Sums of squares for the XXZ chain with second-neighbour Ising bonds

Each site n ∈ ℤ has a spin ½, with Pauli matrices Xₙ, Yₙ, Zₙ, and

H = Σₙ [XₙXₙ₊₁ + YₙYₙ₊₁ − 0.5 ZₙZₙ₊₁ + ZₙZₙ₊₂].

Bound the ground-state energy per site, e, by writing H as a constant plus squares.

Bounds are rounded outwards (lower ones down, upper ones up), but values after ≈ are rounded to the nearest. Gaps come from the printed numbers.

Term by term, e ≥ −3.5. Anticommuting terms do better: (X₁X₂ + Z₁Z₃ + Y₂Y₃)² = 3, which leaves −0.5Z₁Z₂, so e ≥ −0.5 − √3 ≥ −2.233.

A square A†A has a nonnegative mean, and a Pauli string's lies in [−1, 1]. Write ≃ for equality once summed over translates.
A = 10 + 6X₂X₃ − 2Z₂Z₃ + 5Y₃Y₄ + 6Z₁Z₃ has A†A = 201 − 24Z₁Z₂ + 120X₂X₃ + 24Y₂Y₃ − 40Z₂Z₃ + 100Y₃Y₄ + 120Z₁Z₃ ≃ 201 + 120X₁X₂ + 124Y₁Y₂ − 64Z₁Z₂ + 120Z₁Z₃.
The summand of H is then ≃ (1/124) A†A − 201/124 + (1/31) X₁X₂ + (1/62) Z₁Z₂ + (1/31) Z₁Z₃, so e ≥ −201/124 − 1/31 − 1/62 − 1/31 = −211/124 ≈ −1.7016.

A better choice:
B = 10 + 2X₂X₃ + 3Y₂Y₃ + 2X₃X₄ + 3Y₃Y₄ − 3X₁X₃ + 6Z₃Z₅ has B†B = 171 − 12X₁X₂ + 40X₂X₃ + 60Y₂Y₃ − 12Z₂Z₃ + 40X₃X₄ + 60Y₃Y₄ − 12Z₃Z₄ − 60X₁X₃ + 8X₂X₄ + 18Y₂Y₄ + 120Z₃Z₅ − 12X₁X₄ ≃ 171 + 68X₁X₂ + 120Y₁Y₂ − 24Z₁Z₂ − 52X₁X₃ + 18Y₁Y₃ + 120Z₁Z₃ − 12X₁X₄.
C = 12 + 7X₂X₃ + 5Y₂Y₃ − 3Z₂Z₃ + 5X₃X₄ + 2Y₃Y₄ + 4X₁X₃ + 9Z₁Z₃ has C†C = 353 + 56X₁X₂ − 54Z₁Z₂ + 198X₂X₃ + 162Y₂Y₃ − 142Z₂Z₃ + 120X₃X₄ + 48Y₃Y₄ − 20Z₃Z₄ + 96X₁X₃ − 72Y₁Y₃ + 216Z₁Z₃ + 70X₂X₄ + 20Y₂Y₄ + 40X₁X₄ ≃ 353 + 374X₁X₂ + 210Y₁Y₂ − 216Z₁Z₂ + 166X₁X₃ − 52Y₁Y₃ + 216Z₁Z₃ + 40X₁X₄.
The summand of H is then ≃ 0.00523 B†B + 0.00172 C†C − 1.50149 + 0.00108 X₁X₂ + 0.0112 Y₁Y₂ − 0.00296 Z₁Z₂ − 0.01356 X₁X₃ − 0.0047 Y₁Y₃ + 0.00088 Z₁Z₃ − 0.00604 X₁X₄, so e ≥ −1.54191, after subtracting the sizes of the leftover strings.

A better choice:
D = 10 + 4X₂X₃ + 4Y₂Y₃ − 3Z₂Z₃ + 4X₃X₄ + 4Y₃Y₄ − 3Z₃Z₄ + 3Z₁Z₃ + 3Z₃Z₅ has D†D = 200 − 18Z₁Z₂ + 104X₂X₃ + 104Y₂Y₃ − 92Z₂Z₃ + 104X₃X₄ + 104Y₃Y₄ − 92Z₃Z₄ − 18Z₄Z₅ + 60Z₁Z₃ + 32X₂X₄ + 32Y₂Y₄ + 18Z₂Z₄ + 60Z₃Z₅ − 18Z₁Z₄ − 18Z₂Z₅ + 18Z₁Z₅ ≃ 200 + 208X₁X₂ + 208Y₁Y₂ − 220Z₁Z₂ + 32X₁X₃ + 32Y₁Y₃ + 138Z₁Z₃ − 36Z₁Z₄ + 18Z₁Z₅.
E = 10 − X₂X₃ − Y₂Y₃ + 8Z₂Z₃ + 7Z₃Z₄ − 4X₁X₃ − 4Y₁Y₃ − 3Z₁Z₃ + 10Z₃Z₅ has E†E = 356 + 8X₁X₂ + 8Y₁Y₂ − 48Z₁Z₂ − 4X₂X₃ − 4Y₂Y₃ + 158Z₂Z₃ + 140Z₃Z₄ + 140Z₄Z₅ − 104X₁X₃ − 104Y₁Y₃ − 92Z₁Z₃ + 112Z₂Z₄ + 200Z₃Z₅ − 42Z₁Z₄ + 160Z₂Z₅ − 60Z₁Z₅ ≃ 356 + 4X₁X₂ + 4Y₁Y₂ + 390Z₁Z₂ − 104X₁X₃ − 104Y₁Y₃ + 220Z₁Z₃ + 118Z₁Z₄ − 60Z₁Z₅.
The summand of H is then ≃ 0.00478 D†D + 0.00141 E†E − 1.45796 + 0.00012 X₁X₂ + 0.00012 Y₁Y₂ + 0.0017 Z₁Z₂ − 0.00632 X₁X₃ − 0.00632 Y₁Y₃ + 0.03016 Z₁Z₃ + 0.0057 Z₁Z₄ − 0.00144 Z₁Z₅, so e ≥ −1.50984, after subtracting the sizes of the leftover strings.

Matrix-product states of bond dimension χ give e ≤ −1.228 (χ = 2), −1.309 (χ = 4), −1.320 (χ = 8) and −1.323 (χ = 16 to 32). From its unrounded means, the best has ⟨D†D⟩ = 8.8 and ⟨E†E⟩ = 79.2. With their weights these contribute 0.042 + 0.112 = 0.154 to its excess of about 0.187 over −1.50984, and the leftover strings the rest. The best product state found has −1.001, which puts the correlation energy at about 0.322. Gaps to −1.323 below are fractions of that.

A semidefinite program finds the best squares built from all strings, of limited length, in a window of sites, with leftover terms of H bounded by their size:

most factors | most sites spanned | window | strings | e ≥ | gap | time
1 | 1 | 4 | 13 | −3.032 | 531% | 0.01 s
1 | 1 | 12 | 37 | −3.032 | 531% | 0.02 s
2 | 2 | 4 | 40 | −1.638 | 98% | 0.01 s
2 | 2 | 10 | 112 | −1.419 | 30% | 0.04 s
2 | 3 | 6 | 100 | −1.421 | 30% | 0.04 s
3 | 3 | 4 | 112 | −1.638 | 98% | 0.03 s
3 | 3 | 6 | 208 | −1.390 | 21% | 0.2 s
2 | 3 | 10 | 184 | −1.392 | 21% | 0.2 s
3 | 3 | 8 | 304 | −1.386 | 20% | 0.7 s
3 | 3 | 12 | 496 | −1.367 | 14% | 4 s
3 | 4 | 6 | 397 | −1.383 | 19% | 0.6 s
4 | 4 | 6 | 640 | −1.383 | 19% | 2 s

So −1.367 ≤ e ≤ −1.323. The lower bound comes from the row (3, 3, 12), by a separate certificate that is not printed.

uncertified mean | best row's optimum | trial state
XₙXₙ₊₁ | −0.469 | −0.501
YₙYₙ₊₁ | −0.469 | −0.499
ZₙZₙ₊₁ | −0.167 | −0.172
ZₙZₙ₊₂ | −0.510 | −0.409
XₙXₙ₊₂ | 0.471 | 0.491
YₙYₙ₊₂ | 0.471 | 0.489
ZₙZₙ₊₃ | 0.009 | −0.021
ZₙZₙ₊₄ | 0.343 | 0.192